An electron in an island with two mirror planes and 9 facets

In nm, the crystal is cut out by z ≥ 0, x ≤ 4, x + z ≤ 7 and x + y + z ≤ 11, with their images under sign changes of x and y. Bound the lowest eigenvalue λ of the continuum −∇² with hard walls, and the confinement energy 38.1λ/m meV for an effective mass of m = 0.067 electron masses.

Bounds are rounded outwards (lower ones down, upper ones up). Gaps, percentages and energies in meV come from the printed bounds.

facet | copies | corners | area | distance from (0, 0, 7/2) | copies×area/distance
z = 0 | 1 | (−4, −7, 0), (0, −11, 0), (4, −7, 0), (4, 7, 0), (0, 11, 0), (−4, 7, 0) | 144 | 7/2 | 288/7
x = 4 | 2 | (4, −7, 0), (4, 7, 0), (4, 4, 3), (4, −4, 3) | 33 | 4 | 33/2
x + z = 7 | 2 | (4, −4, 3), (4, 4, 3), (0, 4, 7), (0, −4, 7) | 32√2 | 7√2/4 | 256/7
x + y + z = 11 | 4 | (4, 7, 0), (0, 11, 0), (0, 4, 7), (4, 4, 3) | 20√3 | 5√3/2 | 32

The volume is 168 + 88 + 224/3 + 200 = 1592/3, and a ball of that volume has a lower level (Faber–Krahn), so λ ≥ 0.3912. A trial state that is constant on scaled copies of the surface gives λ ≤ π²Σ(area/distance)/(3×volume) ≈ π²×126.21/(3×530.67), at most 0.7825.

The section at height z has the area S = 144 − 16z for 0 ≤ z ≤ 3 and 210 − 44z + 2z² for 3 ≤ z ≤ 7. By Faber–Krahn in the plane it costs at least V = (2.4048255…)²π/S, so the lowest level of −f″ + Vf is a lower bound. With each slab's least V, integrate −f″ + Vf = 0.445f downwards from f(7) = 0:

down to z | largest S | V ≥ | −f′/f
6.8 | 3.280 | 5.53 | 5.33
6.4 | 10.32 | 1.76 | 1.94
6 | 18.00 | 1.00 | 1.23
5.6 | 26.32 | 0.690 | 0.893
5.2 | 35.28 | 0.514 | 0.679
4.8 | 44.88 | 0.404 | 0.521
4.4 | 55.12 | 0.329 | 0.392
4 | 66.00 | 0.275 | 0.279
3.6 | 77.52 | 0.234 | 0.174
3.2 | 89.68 | 0.202 | 0.071
2.8 | 99.20 | 0.183 | −0.035
2.4 | 105.6 | 0.172 | −0.148
2 | 112.0 | 0.162 | −0.279
1.6 | 118.4 | 0.153 | −0.449
1.2 | 124.8 | 0.145 | −0.698
0.8 | 131.2 | 0.138 | −1.15
0.4 | 137.6 | 0.132 | −2.40
0 | 144.0 | 0.126 | −103

With no node, λ ≥ 0.445. Among states even under x → −x and y → −y, Liu's Crouzeix–Raviart bound (10121 faces) puts the first two levels above 0.525 and 0.885. Given the second, Lehmann–Goerisch turns each Ritz upper bound into a lower one, here with polynomials on 77 tetrahedra:

degree | functions | lower | upper | gap/upper | time
2 | 94 | 0.552 | 0.603 | 8.5% | 20 ms
3 | 326 | 0.5839 | 0.5854 | 0.26% | 50 ms
4 | 784 | 0.58478 | 0.58497 | 0.032% | 0.1 s
6 | 2686 | 0.584897 | 0.584919 | 0.0038% | 0.5 s

With 0.584897 ≤ λ ≤ 0.584919, the energy is 332.605 to 332.619 meV, of which Faber–Krahn proves 67% and the slices 76%. The lowest level that is odd under x → −x lies in [1.1795, 1.1851], by the same method, so it is 338.1 to 341.4 meV higher. The lowest level that is odd under y → −y lies in [0.77849, 0.77887], by the same method, so it is 110.07 to 110.31 meV higher.